# Onsager's bound, improved by the squares of the random-phase approximation: 6 electrons in 6 orbitals of the anion [CH-]=C1N=N1 with its C2–N4 bond stretched to 1.50 Å

The anion C₂HN₂⁻ (SMILES [CH-]=C1N=N1, with its heavy atoms numbered from the left), with its C2–N4 bond stretched from 1.35 to 1.50 Å. Bond lengths in Å: C1–C2 1.28; N3–N4 1.32. We keep 6 electrons in 6 delocalized RHF/6-31G* orbitals, named by their main parts, and freeze the other 22. Filled in the mean field: 1 = σ(C2–N4), 2 = π(N3–N4) + π(C1–C2), 3 = π(N3–N4) − π(C1–C2). Empty: 4 = π*(N3–N4), 5 = π*(C1–C2), 6 = σ*(C2–N4).

H = Σ h_pq E_pq + ½ Σ (pq|rs) (E_pq E_rs − δ_qr E_ps), where E_pq = a†_p↑ a_q↑ + a†_p↓ a_q↓. It is defined by these rounded integrals, in millihartree, with h_pq = h_qp and (pq|rs) = (qp|rs) = (rs|pq). Any others are zero.
h11 = −2697, h22 = −2257, h33 = −1762, h44 = −1956, h55 = −1443, h66 = −1926, h16 = 19, h23 = −61, h24 = 155, h25 = 129, h34 = 117, h35 = −293, h45 = 12
(11|11) = 694, (11|22) = 440, (11|33) = 343, (11|44) = 478, (11|55) = 339, (11|66) = 601, (22|22) = 451, (22|33) = 330, (22|44) = 474, (22|55) = 321, (22|66) = 422, (33|33) = 399, (33|44) = 301, (33|55) = 425, (33|66) = 387, (44|44) = 569, (44|55) = 271, (44|66) = 421, (55|55) = 494, (55|66) = 411, (66|66) = 617
(12|12) = 22, (13|13) = 5, (14|14) = 21, (15|15) = 9, (16|16) = 151, (23|23) = 71, (24|24) = 129, (25|25) = 39, (26|26) = 13, (34|34) = 39, (35|35) = 112, (36|36) = 13, (45|45) = 17, (46|46) = 12, (56|56) = 21
(11|16) = −66, (11|23) = 31, (11|24) = −96, (11|25) = −32, (11|34) = −58, (11|35) = 84, (11|45) = −13, (22|16) = −19, (22|23) = 50, (22|24) = 14, (22|25) = −7, (22|34) = −5, (22|35) = 82, (22|45) = 18, (33|16) = 44, (33|23) = −50, (33|24) = −1, (33|25) = −24, (33|34) = 4, (33|35) = −2, (33|45) = −9, (44|16) = −87, (44|23) = 100, (44|24) = −11, (44|25) = 26, (44|34) = −22, (44|35) = 81, (44|45) = 21, (55|16) = 77, (55|23) = −76, (55|24) = 9, (55|25) = −34, (55|34) = 13, (55|35) = −22, (55|45) = −13, (66|16) = 24, (66|23) = −15, (66|24) = −59, (66|25) = −55, (66|34) = −38, (66|35) = 87, (66|45) = −13
(12|13) = 1, (12|14) = −18, (12|15) = −8, (12|36) = −12, (12|46) = 12, (12|56) = −13, (13|14) = −5, (13|15) = 5, (13|26) = −8, (13|36) = 4, (13|46) = 5, (13|56) = 6, (14|15) = 2, (14|26) = 8, (14|36) = 8, (14|46) = −14, (14|56) = 6, (15|26) = −8, (15|36) = 8, (15|56) = 12, (16|23) = −60, (16|24) = 58, (16|25) = −37, (16|34) = 36, (16|35) = 13, (16|45) = 8, (23|25) = 33, (23|34) = −7, (23|35) = 18, (23|45) = 13, (24|25) = 9, (24|34) = 69, (24|35) = 11, (24|45) = 39, (25|34) = 6, (25|35) = −37, (25|45) = 7, (26|36) = −5, (26|46) = −7, (26|56) = −10, (34|35) = −7, (34|45) = 20, (35|45) = 14, (36|46) = −5, (36|56) = 13, (46|56) = −3

Proved bounds are rounded outwards, the gaps between them come from the printed numbers, and a number after “at most” is rounded up. Means, estimates and other approximate numbers below are rounded one at a time, so a list of them can miss its exact total in the last digit, and one that shows as zero may just be small. The bounds and gains that are used to compare choices come from unrounded coefficients, so a proof with rounded ones can differ from them. Choices that are combined are tuned again together, so their gains do not simply add.

The aim is to bound the lowest energy E of 6 electrons from below, by writing H as nonnegative operators plus a one-electron operator. Write E12 for E_pq with p = 1 and q = 2, n1 = E11, T12 = E12 + E21 and |A|² = A†A.

## The repulsion as a sum of squares

Measure the densities from their mean-field values: δn1 = n1 − 2, δn2 = n2 − 2, δn3 = n3 − 2, δn4 = n4, δn5 = n5 and δn6 = n6. Let X_pq be δn_p for p = q and T_pq for p < q, and W = ½ Σ (pq|rs) X_pq X_rs, summed over p ≤ q and r ≤ s. Then H − W = Σ h_pq E_pq + J − S. Here J is the mean field's Hartree potential less its Hartree energy, and S = ½ Σ (pr|rq) E_pq is the self-interaction:
J = −7540 + 2954 n1 + 2442 n2 + 2144 n3 + 2506 n4 + 2170 n5 + 2820 n6 − 82 T16 + 62 T23 − 166 T24 − 126 T25 − 118 T34 + 328 T35 − 8 T45
S = 451 n1 + 362.5 n2 + 319.5 n3 + 393.5 n4 + 346 n5 + 413.5 n6 − 20 T16 + 14 T23 − 11 T24 − T25 − 7 T34 + 23.5 T35 + 4.5 T45

With exact Coulomb integrals W would be a sum of squares, but with these rounded ones, completing squares in the order δn1, δn2, δn3, δn4, δn5, δn6, T12, T13, T14, T15, T16, T23, T24, T25, T26 gives the last of them the weight −1.0. A numerical search for a cheap repair leads us to add 0.5 T13² + 1.5 T23² + 0.5 T34² + 1.5 T45² to W, and take it off again with T13² ≤ 8 − 2 n1 − 2 n3, T23² ≤ 8 − 2 n2 − 2 n3, T34² ≤ 4 and T45² ≤ 2 n4 + 2 n5. These hold because T_pq² is at most 0, 1, 4, 1 and 0 when orbitals p and q hold 0, 1, 2, 3 and 4 electrons.

Completing the square in each X in turn (a Cholesky factorization) writes W as a sum of squares of Hermitian operators, whose weights are all positive: δn1 347, δn2 86, δn3 78, δn4 28, δn5 17, δn6 26, T12 11, T13 3.0, T14 1.7, T15 0.54, T16 27, T23 5.0, T24 33, T25 2.8, T26 0.25, T34 0.37, T35 2.1, T36 1.2, T45 0.037, T46 0.44, T56 0.90. Dropping W, as Onsager did, leaves
H ≥ −7558 − 193 n1 − 174.5 n2 + 66.5 n3 + 153.5 n4 + 378 n5 + 480.5 n6 − 43 T16 − 13 T23 + 4 T25 + 6 T34 + 11.5 T35 − 0.5 T45
A one-electron operator is least when the lowest eigenvectors of its matrix are filled with two electrons each. Its eigenvalues, rounded down, are −195.8, −175.3, 66.3, 153.9, 378.4 and 483.2, so E ≥ −7558 − 2·195.8 − 2·175.3 + 2·66.3 = −8167.6. Here and below, weights and slacks are shown rounded, but the weights' signs and the bounds on the eigenvalues were checked in exact arithmetic.

## A trial state

H is small enough to diagonalize numerically, so we use the ground state and its energy to choose a short trial state, allowing up to seven configurations and 26 determinants in all. For an upper bound, mix these configurations, where |2↑↓200⟩ means a†_1↑ a†_1↓ a†_2↑ a†_3↓ a†_4↑ a†_4↓ acting on the vacuum, and so on:
φ1 = |222000⟩
φ2 = |202200⟩
φ3 = |2↑↓200⟩ − |2↓↑200⟩
φ4 = |220020⟩
φ5 = |022002⟩
φ6 = |220200⟩
φ7 = |↑↑2↓0↓⟩ − 2|↑↓2↑0↓⟩ + |↑↓2↓0↑⟩ + |↓↑2↑0↓⟩ − 2|↓↑2↓0↑⟩ + |↓↓2↑0↑⟩
The determinant |222000⟩ has the energy −2·2697 − 2·2257 − 2·1762 + 694 + 451 + 399 + 4·440 + 4·343 + 4·330 − 2·22 − 2·5 − 2·71 = −7632. By the Slater–Condon rules, the lower triangle of ⟨φi|H + 7632|φj⟩ is
φ1: 0
φ2: 129, 822
φ3: −138, 162, 1524
φ4: 112, 0, 0, 737
φ5: 151, 0, 0, 0, 1571
φ6: 39, 71, 362, 17, 0, 750
φ7: 348, 276, −186, 0, 276, 0, 14688
Take ψ = 200 φ1 − 31 φ2 + 23 φ3 − 27 φ4 − 18 φ5 − 16 φ6 − 3 φ7. Then ⟨ψ|H + 7632|ψ⟩ = −3172105 and ⟨ψ|ψ⟩ = 43436, so E ≤ −7632 − 3172105/43436 ≤ −7705.0.

## Where the slack is

Dropping W treats every X as if it could stay at zero. But in |222000⟩ a transition density T_ia, from an orbital i to an emptier orbital a, has ⟨T_ia²⟩ = n_i − n_a, so the loss should be near ½ Σ (n_i − n_a)(ia|ia) = 21 + 9 + 151 + 129 + 39 + 13 + 39 + 112 + 13 = 526. The bounds are in fact about 462.6 apart, of which ⟨W⟩ in ψ is 403.6, and 57.5 is the one-electron operator's mean in ψ above its minimum. Making W positive costs 1.5.

## Squares that nearly vanish on the ground state

The de-excitation E_ia gives zero on the mean-field state, so a square built around it wastes little. With a little T_ia added, w E_ia + c T_ia = (w + c) E_ia + c E_ai has the form of an annihilation operator of the random-phase approximation. For any C = Σ c_pq X_pq and w > 0,
|w E_ia + C|²/w = w E_ai E_ia + ½ (T_ia C + C T_ia) + C²/w + ½ [E_ai − E_ia, C].
The two middle terms come out of W. The commutator is a one-electron operator, by [E_pq, E_rs] = δ_qr E_ps − δ_ps E_rq. The first term has to be paid for by the gap between the two orbitals' levels, which are the coefficients of n_i and n_a in the bound on H above. The operator E_ai E_ia is at most 2, and vanishes if a is empty or i is full, so for any split w = u + v with u, v ≥ 0,
2u (2 − n_i) + 2v n_a − w E_ai E_ia ≥ 0.
Subtracting this from H raises level i by 2u and lowers level a by 2v. For an estimate take C = c T_ia alone. It uses up the term ½ K T_ia² of W, where K = (ia|ia), when c + c²/w = K/2, and its commutator c (n_a − n_i) then gains c for each electron that i has more than a. The levels meet when 2w + 2c reaches their gap Δ, which gives c = KΔ/(2K + 2Δ).

| excitation i → a | K | Δ | c | w | estimated gain |
| --- | --- | --- | --- | --- | --- |
| 1 → 4 | 21 | 346.5 | 10 | 163 | 20 |
| 1 → 5 | 9 | 571 | 4.4 | 281 | 9 |
| 1 → 6 | 151 | 673.5 | 61.7 | 275 | 123 |
| 2 → 4 | 129 | 328 | 46.3 | 118 | 93 |
| 2 → 5 | 39 | 552.5 | 18 | 258 | 36 |
| 2 → 6 | 13 | 655 | 6.4 | 321 | 13 |
| 3 → 4 | 39 | 87 | 13.5 | 30 | 27 |
| 3 → 5 | 112 | 311.5 | 41 | 115 | 82 |
| 3 → 6 | 13 | 414 | 6.3 | 201 | 13 |

Excitations that share an orbital have to share its distance from the Fermi level, so begin with the best set that share none, leaving out any that gains under a tenth as much as the largest. That is 1 → 6, 2 → 4 and 3 → 5, for an estimated gain of 298. Once T_ia² is used up, W can stay positive only if its other terms with T_ia go too. So each further X_pq enters C with about (ia|pq)/(1 + 2c/w), less whatever any other squares already take of that coupling. Since all the levels have to fit around one Fermi level, we take w and its split into u and v from a numerical optimization of every coefficient, and then tune them to suit this rule for C.

For 1 → 6 take u = 110 and v = 130:
440 − 220 n1 + 260 n6 − 240 E61E16 ≥ 0
|240 E16 + C16|²/240 ≥ 0, with C16 = 59.4 T16 − 39 δn1 − 15 δn2 + 30 δn3 − 60 δn4 + 52 δn5 + 20 δn6 − 41 T23 + 25.5 T24 − 25 T25 + 19 T34 + 5.5 T35 + 2 T45
½ [E61 − E16, C16] = −59.4 n1 + 59.4 n6 − 29.5 T16

For 2 → 4 take u = 100 and v = 0:
400 − 200 n2 − 100 E42E24 ≥ 0
|100 E24 + C24|²/100 ≥ 0, with C24 = 42.8 T24 − 49 δn1 + 8 δn2 − 4 δn3 − δn5 − 35 δn6 + 10.6 T16 + 4 T23 + 8 T25 + 35 T34 + 2.7 T35 + 20 T45
½ [E42 − E24, C24] = −42.8 n2 + 42.8 n4 − 17.5 T23 + 4 T24 − 10 T25 + 2 T34 + 4 T45

For 3 → 5 take u = 0 and v = 100:
200 n5 − 100 E53E35 ≥ 0
|100 E35 + C35|²/100 ≥ 0, with C35 = 39.6 T35 + 49 δn1 + 46 δn2 − 2 δn3 + 47 δn4 − 14 δn5 + 49 δn6 + 2.3 T16 + 11 T23 + 2.7 T24 − 20 T25 − 5 T34 + 7 T45
½ [E53 − E35, C35] = −39.6 n3 + 39.6 n5 + 10 T23 + 5.5 T25 − 3.5 T34 + 6 T35 − 2.5 T45

Subtract all these nonnegative operators from H. An exact Cholesky factorization confirms that what remains of W is still a sum of squares. Its terms in the T_ia² are roughly
11 T14² + 4.5 T15² + 0.22 T16² + 0.60 T24² + 12 T25² + 6.5 T26² + 6.0 T34² + 0.52 T35² + 6.5 T36²
Dropping it leaves
H ≥ −8398 + 86.4 n1 + 68.3 n2 + 106.1 n3 + 110.7 n4 + 138.4 n5 + 161.1 n6 − 13.5 T16 − 5.5 T23 − 4 T24 + 8.5 T25 + 7.5 T34 + 5.5 T35 − 2 T45
Its eigenvalues, rounded down, are 66.1, 84, 100, 117, 140.1 and 163.4, so E ≥ −8398 + 2·66.1 + 2·84 + 2·100 = −7897.8.

The lower bound is at most 192.8 below the upper bound. Evaluating each nonnegative part in ψ shows where that slack lies.

| part | slack |
| --- | --- |
| the bound on E61E16 | 3.9 |
| the square for 1 → 6 | 18.5 |
| the bound on E42E24 | 7.0 |
| the square for 2 → 4 | 13.4 |
| the bound on E53E35 | 3.4 |
| the square for 3 → 5 | 19.1 |
| making W positive | 1.5 |
| what remains of W | 98.6 |
| the one-electron part | 27.5 |
| rounding of the total and of the rows above | −0.1 |

## What to add next

- A square for another excitation takes its exchange integral out of W, but competes for the same gaps.
- The bound on E_ai E_ia is loose when both electrons have moved from i to a. Squares of pair operators can put that slack to use. A plain square leaves a loss of K − 2c = K²/(K + Δ), which is roughly twice the pair's true correlation energy, so they should win back about half of that.
- Any sum q of the δn is an integer, so q(q + 1) ≥ 0 and q(q − 1) ≥ 0. Subtracting a multiple of the first spends some of W to lower those orbitals' levels, and of the second to raise them, which can leave more room for u and v.
- A leftover term in T_ia lets the one-electron part mix i and a without paying any repulsion. Centring the squares on another density adds that density's potential, which can cancel the term.

With every coefficient optimized numerically, the inequalities used so far would give about −7884.4. The table has a selection of candidates. Of the other excitations, we try only the five with the largest estimated gains. The last column is how much each candidate would add to that, optimized in the same way (computed, not proved).

| candidate | evidence | gain |
| --- | --- | --- |
| a square for 1 → 4 | what remains of W's T14² term is 20 in ψ, and level 4 is now 24 above level 1 | 7.3 |
| a square for 2 → 5 | what remains of W's T25² term is 23 in ψ, and level 5 is now 70 above level 2 | 19.3 |
| a square for 2 → 6 | what remains of W's T26² term is 12 in ψ, and level 6 is now 93 above level 2 | 8.4 |
| a square for 3 → 4 | what remains of W's T34² term is 10 in ψ, and level 4 is now 5 above level 3 | 5.5 |
| a square for 3 → 6 | what remains of W's T36² term is 12 in ψ, and level 6 is now 55 above level 3 | 6.7 |
| pair squares for 1 → 6 | ½ K²/(K + Δ) ≈ 13.8 | 14.3 |
| pair squares for 2 → 4 | ½ K²/(K + Δ) ≈ 18.2 | 9.9 |
| pair squares for 3 → 5 | ½ K²/(K + Δ) ≈ 14.8 | 10.0 |
| a downward shift of level 3 | now at 106 | 0.8 |
| an upward shift of level 4 | now at 111 | 1.2 |
| new centres | T34 has the coefficient 8, and level 4 is now 5 above level 3 | 12.3 |

Go through the best candidates in order of gain, keeping each that still adds enough to those already kept, up to three now and two more in a second and last round. What counts as enough is set afresh in each round, from its best gain and the distance to the upper bound. Take a square for 2 → 5, pair squares for 1 → 6 and pair squares for 3 → 5, for a bound of about −7843.7. We also tried new centres on top of the first two, but the gain was only 6.4.

After that the others would add: a square for 1 → 4, 4.7; a square for 2 → 6, 7.4; a square for 3 → 4, 2.4; a square for 3 → 6, 7.0; pair squares for 2 → 4, 9.4; a downward shift of level 3, 1.9; an upward shift of level 4, 2.9; new centres, 8.5. None of these is much more than a tenth of the distance to the upper bound, so stop there.

## The improved proof

Start again from Onsager's form of H, with new weights and with operators D in place of the C. The weights are found as before, and the D follow the same rule as the C. With that rule and the rounding, the proof can fall short of the optimized bound.

With the pair operator P_p = a_p↓ a_p↑, the bound on E_ai E_ia still holds after subtracting 2u |P_i†|² + 2v |P_a|². Put in their place 2u |P_i† + t P_a†|² + 2v |P_a + t P_i|², which nearly vanish if −t is near the amplitude for moving the pair from i to a. Since 2 (P_a†P_i + P_i†P_a) = T_ia² − 2 E_ai E_ia + n_a − n_i, 2|P_i|² ≤ n_i and 2|P_a†|² ≤ 2 − n_a, that gives
2u (2 − n_i) + 2v n_a + ½ s (T_ia² + n_a − n_i) + u t² (2 − n_a) + v t² n_i − w E_ai E_ia ≥ 0,
where s = 2 (u + v) t and w = u + v + s. We round u t² and v t² up.

For 1 → 6 take u = 110, v = 130 and s = 65, so that t ≈ 0.14:
444.2 − 250.1 n1 + 290.4 n6 + 32.5 T16² − 305 E61E16 ≥ 0
|305 E16 + D16|²/305 ≥ 0, with D16 = 37.1 T16 − 48.4 δn1 − 17.8 δn2 + 34.5 δn3 − 68.9 δn4 + 60.1 δn5 + 20.9 δn6 − 46.9 T23 + 31.4 T24 − 26.9 T25 + 23.7 T34 + 6.5 T35 + 3.5 T45
½ [E61 − E16, D16] = −37.1 n1 + 37.1 n6 − 34.65 T16

For 2 → 4 take u = 100 and v = 0:
400 − 200 n2 − 100 E42E24 ≥ 0
|100 E24 + D24|²/100 ≥ 0, with D24 = 42.7 T24 − 47.3 δn1 + 7.7 δn2 − 3.5 δn3 − 1.3 δn4 − 34.4 δn6 + 10.3 T16 + 3.5 T23 + 6.6 T25 + 34.6 T34 + 2.9 T35 + 20 T45
½ [E42 − E24, D24] = −42.7 n2 + 42.7 n4 − 17.3 T23 + 4.5 T24 − 10 T25 + 1.75 T34 + 3.3 T45

For 3 → 5 take u = 0, v = 77 and s = 22, so that t ≈ 0.14:
−9.4 n3 + 165 n5 + 11 T35² − 99 E53E35 ≥ 0
|99 E35 + D35|²/99 ≥ 0, with D35 = 32.9 T35 + 51.3 δn1 + 50.1 δn2 − 4.2 δn3 + 54.3 δn4 − 18.2 δn5 + 49.4 δn6 + 2.1 T16 + 15.4 T23 + 2.9 T24 − 16.8 T25 − 5.6 T34 + 8.5 T45
½ [E53 − E35, D35] = −32.9 n3 + 32.9 n5 + 8.4 T23 + 7.7 T25 − 4.25 T34 + 7 T35 − 2.8 T45

For 2 → 5 take u = 0 and v = 28:
56 n5 − 28 E52E25 ≥ 0
|28 E25 + D25|²/28 ≥ 0, with D25 = 10.1 T25 − 9.7 δn1 + 3.4 δn2 − 10.9 δn3 + 18.8 δn4 − 17.2 δn5 − 17.4 δn6 − 2.5 T16 + 17.1 T23 + 1.9 T24 + 2.1 T34 − 4.8 T35 + 4.6 T45
½ [E52 − E25, D25] = −10.1 n2 + 10.1 n5 + 2.4 T23 − 2.3 T24 + 10.3 T25 + 8.55 T35 + 0.95 T45

Subtract all these nonnegative operators from H. An exact Cholesky factorization confirms that what remains of W is still a sum of squares. Its terms in the T_ia² are roughly
11 T14² + 4.5 T15² + 0.059 T16² + 0.12 T24² + 0.098 T25² + 6.5 T26² + 5.7 T34² + 0.12 T35² + 6.5 T36²
Dropping it leaves
H ≥ −8402.2 + 94.2 n1 + 78.3 n2 + 108.8 n3 + 110.8 n4 + 114 n5 + 153 n6 − 8.35 T16 − 6.5 T23 − 2.2 T24 − 4 T25 + 8.5 T34 − 4.05 T35 − 1.95 T45
Its eigenvalues, rounded down, are 76.3, 93, 101.6, 112.7, 121.1 and 154.1, so E ≥ −8402.2 + 2·76.3 + 2·93 + 2·101.6 = −7860.4.

The lower bound is at most 155.4 below the upper bound. Evaluating each nonnegative part in ψ shows where that slack lies.

| part | slack |
| --- | --- |
| the bound on E61E16 | 2.0 |
| the square for 1 → 6 | 9.7 |
| the bound on E42E24 | 7.0 |
| the square for 2 → 4 | 12.8 |
| the bound on E53E35 | 0.2 |
| the square for 3 → 5 | 12.9 |
| the bound on E52E25 | 1.9 |
| the square for 2 → 5 | 9.8 |
| making W positive | 1.5 |
| what remains of W | 72.5 |
| the one-electron part | 25.0 |
| rounding of the total and of the rows above | 0.1 |

## Result

So −7860.4 ≤ E ≤ −7705.0 is proved for this Hamiltonian. The window is 155.4 millihartree wide, against the 73 by which the upper bound lies below the mean-field determinant. Diagonalizing in floating point gives E ≈ −7721.3, which isn't part of the proof.